A conformal image of the disc, of degree 8

The region is the image of |z| < 1 under f = z − z³/24 + z⁴/16 − z⁶/48 + z⁷/56 + z⁸/64. Bound the lowest eigenvalue λ of the continuum −∇² with a hard wall.

Bounds are rounded outwards (lower ones down, upper ones up). Gaps and percentages come from the printed bounds.

Here f′ = 1 − z²/8 + z³/4 − z⁵/8 + z⁶/8 + z⁷/8, and 1/8 + 1/4 + 1/8 + 1/8 + 1/8 ≤ 1, so Re f′ > 0 and f is one-to-one. Pulled back to the disc, with z = r exp(iθ), the problem is −∇²ψ = λ|f′|²ψ. The area is π(1 + 1/192 + 1/64 + 1/384 + 1/448 + 1/512) ≤ 1.02763π, so with j = 2.4048255…, Faber–Krahn gives λ ≥ j²/1.02763 ≥ 5.627. The trial state 1 − r² gives λ ≤ 1/(1/6 + 1/3840 + 1/1920 + 1/21504 + 1/32256 + 1/46080) ≤ 5.969. The torsion function solves −∇²w₁ = |f′|² term by term:

source | term of w₁ | ∫source×w₁/π
1 | (1 − r²)/4 | 0.126324
r⁴/64 | (1 − r⁶)/2304 | 0.000330
r⁶/16 | (1 − r⁸)/1024 | 0.000794
r¹⁰/64 | (1 − r¹²)/9216 | 0.000095
r¹²/64 | (1 − r¹⁴)/12544 | 0.000071
r¹⁴/64 | (1 − r¹⁶)/16384 | 0.000055
−r⁵/16 × cos θ | −(r − r⁷)/768 × cos θ | 0.000005
−r¹¹/32 × cos θ | −(r − r¹³)/5376 × cos θ | 0.000001
r¹³/32 × cos θ | (r − r¹⁵)/7168 × cos θ | −0.000001
−r²/4 × cos 2θ | −(r² − r⁴)/48 × cos 2θ | 0.000237
−r⁸/16 × cos 2θ | −(r² − r¹⁰)/1536 × cos 2θ | 0.000017
−r¹²/32 × cos 2θ | −(r² − r¹⁴)/6144 × cos 2θ | 0.000005
r³/2 × cos 3θ | (r³ − r⁵)/32 × cos 3θ | 0.000420
r⁷/32 × cos 3θ | (r³ − r⁹)/2304 × cos 3θ | 0.000013
r⁹/16 × cos 3θ | (r³ − r¹¹)/1792 × cos 3θ | 0.000019
−r⁸/32 × cos 4θ | −(r⁴ − r¹⁰)/2688 × cos 4θ | −1×10⁻⁷
r¹⁰/16 × cos 4θ | (r⁴ − r¹²)/2048 × cos 4θ | 2×10⁻⁷
−r⁵/4 × cos 5θ | −(r⁵ − r⁷)/96 × cos 5θ | 0.000033
−r⁹/32 × cos 5θ | −(r⁵ − r¹¹)/3072 × cos 5θ | 0.000002
r⁶/4 × cos 6θ | (r⁶ − r⁸)/112 × cos 6θ | 0.000020
r⁷/4 × cos 7θ | (r⁷ − r⁹)/128 × cos 7θ | 0.000014

The last column adds up to m₁ ≤ 0.12846. The disc with the same torsional rigidity πm₁ has a lower level (Kohler-Jobin), so λ ≥ j²/√(8m₁) ≥ 5.7047. Iterate −∇²wₙ₊₁ = |f′|²wₙ exactly, with mₙ = ∫|f′|²wₙ/π and m₀ = area/π. Then wₙ has the energy m₂ₙ₋₁/m₂ₙ, an upper bound, and the variance m₂ₙ₋₂/m₂ₙ − (m₂ₙ₋₁/m₂ₙ)². From below, Payne–Rayner's (∫ψ)² ≥ (4π/λ)∫ψ² gives λ²ⁿ⁺¹ ≥ 4/m₂ₙ, and Temple can use λ₂ ≥ 11.2, twice Faber–Krahn's bound (Krahn–Szegő).

n | m₂ₙ₋₁ | m₂ₙ | variance | Payne–Rayner | Temple | upper | Temple's gap/upper | time so far
1 | 0.1284543 | 0.02148905 | 12.09 | 5.7097 | 3.662 | 5.978 | 39% | 5 ms
2 | 0.003712050 | 0.0006446625 | 0.18 | 5.7351 | 5.725 | 5.759 | 0.59% | 40 ms
3 | 0.0001120689 | 1.948602×10⁻⁵ | 0.0065 | 5.7399 | 5.7500 | 5.75125 | 0.022% | 0.1 s

The best mixtures of the first two, three and four iterates put λ in [5.736, 5.753], [5.750918, 5.750970] and [5.750965, 5.750966]. Against the last upper bound, Faber–Krahn is 2.2% too low, and Kohler-Jobin 0.80%.